How much do the electrons of Sn²⁰⁺ repel?

Sn²⁰⁺ (zinc-like tin) has 30 electrons and a fixed nucleus, with H = Σᵢ(−½∇ᵢ² − 50/rᵢ) + W (continuum, nonrelativistic, atomic units), where W sums 1/rᵢⱼ over 435 pairs. Bound ⟨W⟩ and ⟨Σ1/rᵢ⟩ in an exact ground state, of energy E.

Bounds are rounded outwards (lower ones down, upper ones up). The gap and percentages come from the printed numbers.

The Hartree–Fock determinant [Ar] 3d¹⁰ 4s² ¹S gives E ≤ −5856. So for any number t, a lower bound L on H + tW gives, in the ground state, t⟨W⟩ ≥ L − E ≥ L + 5856. Smearing the 30 electrons to Gaussians of width s lowers their repulsion, and their difference from a screening charge (charges q shaped like exp(−r²/a²)) has a positive Coulomb energy. Dropping that square gives Onsager's inequality W ≥ Σᵢu(rᵢ) − D, with u(r) = maxₛ[Σq erf(r/√(a² + s²))/r − 1/(√(2π)s)] and D = ΣΣqq′/√(π(a² + a′²)). That leaves independent electrons, whose lowest levels we add up. At t = 0, (q, a) = (1.7, 0.03), (6.2, 0.088), (16.5, 0.25), (5.5, 0.5) gives D ≤ 1640.48 (the unrounded sum of self-energies near 38.4, 174, 434, 24.1 and cross terms near 128, 126, 21.1, 436, 75.8, 183). At a few radii, with one term for each Gaussian and the smeared electron's self-energy last, adding the terms as rounded:

r | best s | u(r) | screened charge 50 − ru
0.02 | 0.022 | 47 + 76 + 74 + 12 − 18 = 191 | 46.2
0.05 | 0.031 | 30.6 + 68.4 + 72.9 + 12.3 − 12.9 = 171.3 | 41.4
0.1 | 0.046 | 16.8 + 52.4 + 69.6 + 12.2 − 8.7 = 142.3 | 35.8
0.2 | 0.077 | 8.5 + 30.5 + 59.4 + 11.7 − 5.2 = 104.9 | 29.0
0.5 | 0.18 | 3.40 + 12.39 + 32.28 + 8.98 − 2.22 = 54.83 | 22.6
1 | 0.42 | 1.70 + 6.19 + 16.44 + 5.33 − 0.95 = 28.71 | 21.3
2 | 0.92 | 0.85 + 3.09 + 8.23 + 2.73 − 0.43 = 14.47 | 21.1

Lower bounds on the filled levels of −½∇² − 50/r + u are 1s² −1065.77, 2s² −178.39, 2p⁶ −169.43, 3s² −51.64, 3p⁶ −47.79, 3d¹⁰ −40.51, 4s² −22.75, so E ≥ −4345.52 − 1640.48 ≥ −5986. That gap, 130 or 2.2% of the upper bound's size, gets divided by t, so t can't be small, while a large t distorts the atom.

The ground state's kinetic energy is |E| (virial theorem), so rescaling it gives the sharper 2|E| − t⟨W⟩ ≤ 2√(|E||L|). As |E| − √(|E||L|) grows with |E| here, 5856 may stand for |E|. The table shows both versions.

t | L | ⟨W⟩, plain | ⟨W⟩, rescaled
−1 | −7657 | ≤ 1801 | ≤ 1681
−0.95 | −7564 | ≤ 1798 | ≤ 1684
−0.7 | −7113 | ≤ 1796 | ≤ 1709
−0.5 | −6770 | ≤ 1828 | ≤ 1762
−0.3 | −6444 | ≤ 1960 | ≤ 1914
−0.15 | −6210 | ≤ 2360 | ≤ 2326
0.15 | −5773 | ≥ 553 | ≥ 555
0.3 | −5569 | ≥ 956 | ≥ 968
0.5 | −5315 | ≥ 1082 | ≥ 1108
0.7 | −5081 | ≥ 1107 | ≥ 1146
1 | −4787 | ≥ 1069 | ≥ 1122
1.5 | −4442 | ≥ 942 | ≥ 1007

At t = −1, the repulsion is gone, and L = −50²(2/2 + 8/8 + 18/18 + 2/32). Hence ⟨W⟩ ≤ 2(5856 − √(5856 × 7657))/(−1) ≤ 1681.

At t = 0.7, with u and D multiplied by 1.7, (q, a) = (1.9, 0.032), (6.7, 0.1), (14.9, 0.33), (6.2, 0.85) gives 1.7D ≤ 2133.64 (the unrounded sum of self-energies near 76.5, 304, 456, 30.7 and cross terms near 233, 164, 26.6, 555, 93.1, 194) and, per electron, the lower bounds 1s² −981.16, 2s² −119.81, 2p⁶ −107.06, 3s² −13.70, 3p⁶ −9.39, 3d¹⁰ −1.74, 4s² −0.73, so H + tW ≥ −2946.90 − 2133.64 ≥ −5081. Hence ⟨W⟩ ≥ 2(5856 − √(5856 × 5081))/0.7 ≥ 1146.

So 1146 ≤ ⟨W⟩ ≤ 1681, around the determinant's 1557. The width is 34% of that value and 4.1 times the energy gap, and rescaling removed 22% of the plain interval. The virial theorem also gives 50⟨Σ1/rᵢ⟩ = ⟨W⟩ + 2|E|, so ⟨Σ1/rᵢ⟩ is between (1146 + 11712)/50 ≥ 257 and (1681 + 11972)/50 ≤ 274. The determinant has 2 × 49.5 + 2 × 11.3 + 6 × 11.3 + 2 × 4.1 + 6 × 4.1 + 10 × 3.9 + 2 × 1.9 ≈ 265, subshell by subshell. The ratio of repulsion to nuclear attraction, ⟨W⟩/(⟨W⟩ + 2|E|), lies between 0.087 and 0.126.